Bound states of a network with three attractive vertices and two leads

The wires are AB, AC, BE, CD, EF, EL, FG, GH, GI, HK, IJ, IK, IL of length 1. Half-infinite leads start at I and L. A continuous ψ has the energy ∫ψ′² + Σαψ(vertex)², with α = −1 at K; α = −1/2 at G and H; α = 0 at D; α = 1 at A and C; α = 2 at B, E, F, I and L; α = 3 at J. Count the levels λ = −κ² below the continuum, and bound them.

Bounds on λ and κ are rounded outwards (lower ones down, upper ones up), and for the supersolution κ coth κℓ is rounded down and κ/sinh κℓ up. Percentages and factors come from the printed bounds, and are rounded up.

For given vertex values, named after the vertices, the least energy is approached with ψ linear on the wires and nearly constant on the leads:

3A² + 4B² + 3C² + D² + 5E² + 4F² + 5G²/2 + 3H²/2 + 6I² + 4J² + K² + 4L² − 2AB − 2AC − 2BE − 2CD − 2EF − 2EL − 2FG − 2GH − 2GI − 2HK − 2IJ − 2IK − 2IL
= (D − C)² + 2(C − A/2)² + (5/2)(A − 2B/5)² + (18/5)(B − 5E/18)² + 4(J − I/4)² + (85/18)(E − 18F/85 − 18L/85)² + (322/85)(F − 85G/322 − 9L/161)² + (3/2)(H − 2G/3 − 2K/3)² + (1/3)(K − 2G − 3I)² + (38/161)(G − 483I/38 − 9L/38)² − (2689/76)(I + 130L/2689)² + (20683/5378)L².

With one negative square, there is exactly one negative level.

Cutting every wire at its midpoint lowers all levels, and forcing ψ = 0 at a vertex's neighbours raises the lowest. Either way, each attractive vertex is left at the centre of a star, whose κ solves one equation.

vertex | cut star | pinned star
G | κ[3 tanh(κ/2)] = 1/2, κ ≤ 0.586 | unbound: Σ1/ℓ = 3 ≥ 1/2
H | κ[2 tanh(κ/2)] = 1/2, κ ≤ 0.723 | unbound: Σ1/ℓ = 2 ≥ 1/2
K | κ[2 tanh(κ/2)] = 1, κ ≤ 1.044 | unbound: Σ1/ℓ = 2 ≥ 1

So λ₁ ≥ −1.09. No pinned star binds, though the network does.

For given vertex values, the least energy plus κ²∫ψ² is a quadratic form. Its matrix Q has the diagonal α + κ×(leads) + Σκ coth κℓ and the off-diagonals −κ/sinh κℓ. At κ = 0.4, (κ coth κℓ, κ/sinh κℓ) is (1.052, 0.974) for ℓ = 1. Rounded down and applied to (1, 1, 1, 1, 3, 7, 25, 48, 13, 4, 54, 4), Q gives

A: 3.104×1 − 0.974×(1 + 1) = 1.156
B: 4.104×1 − 0.974×(1 + 3) = 0.208
C: 3.104×1 − 0.974×(1 + 1) = 1.156
D: 1.052×1 − 0.974×1 = 0.078
E: 5.156×3 − 0.974×(1 + 7 + 4) = 3.78
F: 4.104×7 − 0.974×(3 + 25) = 1.456
G: 2.656×25 − 0.974×(7 + 48 + 13) = 0.168
H: 1.604×48 − 0.974×(25 + 54) = 0.046
I: 6.608×13 − 0.974×(25 + 4 + 54 + 4) = 1.166
J: 4.052×4 − 0.974×13 = 3.546
K: 1.104×54 − 0.974×(48 + 13) = 0.202
L: 4.504×4 − 0.974×(3 + 13) = 2.432

Such a positive vector with no negative row (a supersolution) makes Q positive semidefinite, so λ₁ ≥ −0.16. In general Q has one negative pivot for each level below −κ². Take the pivots from A to L.

At κ = 0.384 they are 3.10, 3.79, 2.76, 0.704, 4.89, 3.90, 2.40, 1.20, 6.05, 3.89, 0.015, 0.202, and at 0.383 the negative one is L's −0.28, so −0.14746 ≤ λ₁ ≤ −0.14668.

Against that upper bound, κ² of the deepest cut star overstates the binding energy by at most a factor of 7.5, and the supersolution, with κ set just above the numerical ground state's, overstates it by at most 9.1%.

With R the inverse of the zero-energy form's matrix, changing one α by −1/Rᵥᵥ makes that form singular, and a level passes through zero.

vertex | α | Rᵥᵥ | the count becomes
A | 1 | 0.4473 | 2 for α < about −1.24
B | 2 | 0.2958 | 2 for α < about −1.38
C | 1 | 0.61183 | 2 for α < about −0.634
D | 0 | 1.612 | 2 for α < about −0.620
E | 2 | 0.2332 | 2 for α < about −2.29
F | 2 | 0.2415 | 2 for α < about −2.14
G | −1/2 | −0.2922 | 0 for α ≥ about 2.92
H | −1/2 | −2.1155 | 0 for α ≥ about −0.0273
I | 2 | −0.02766 | 0 for α ≥ about 38.2
J | 3 | 395/1591 | 2 for α < −406/395 ≈ −1.03
K | −1 | −2.672 | 0 for α ≥ about −0.626
L | 2 | 0.2600 | 2 for α < about −1.85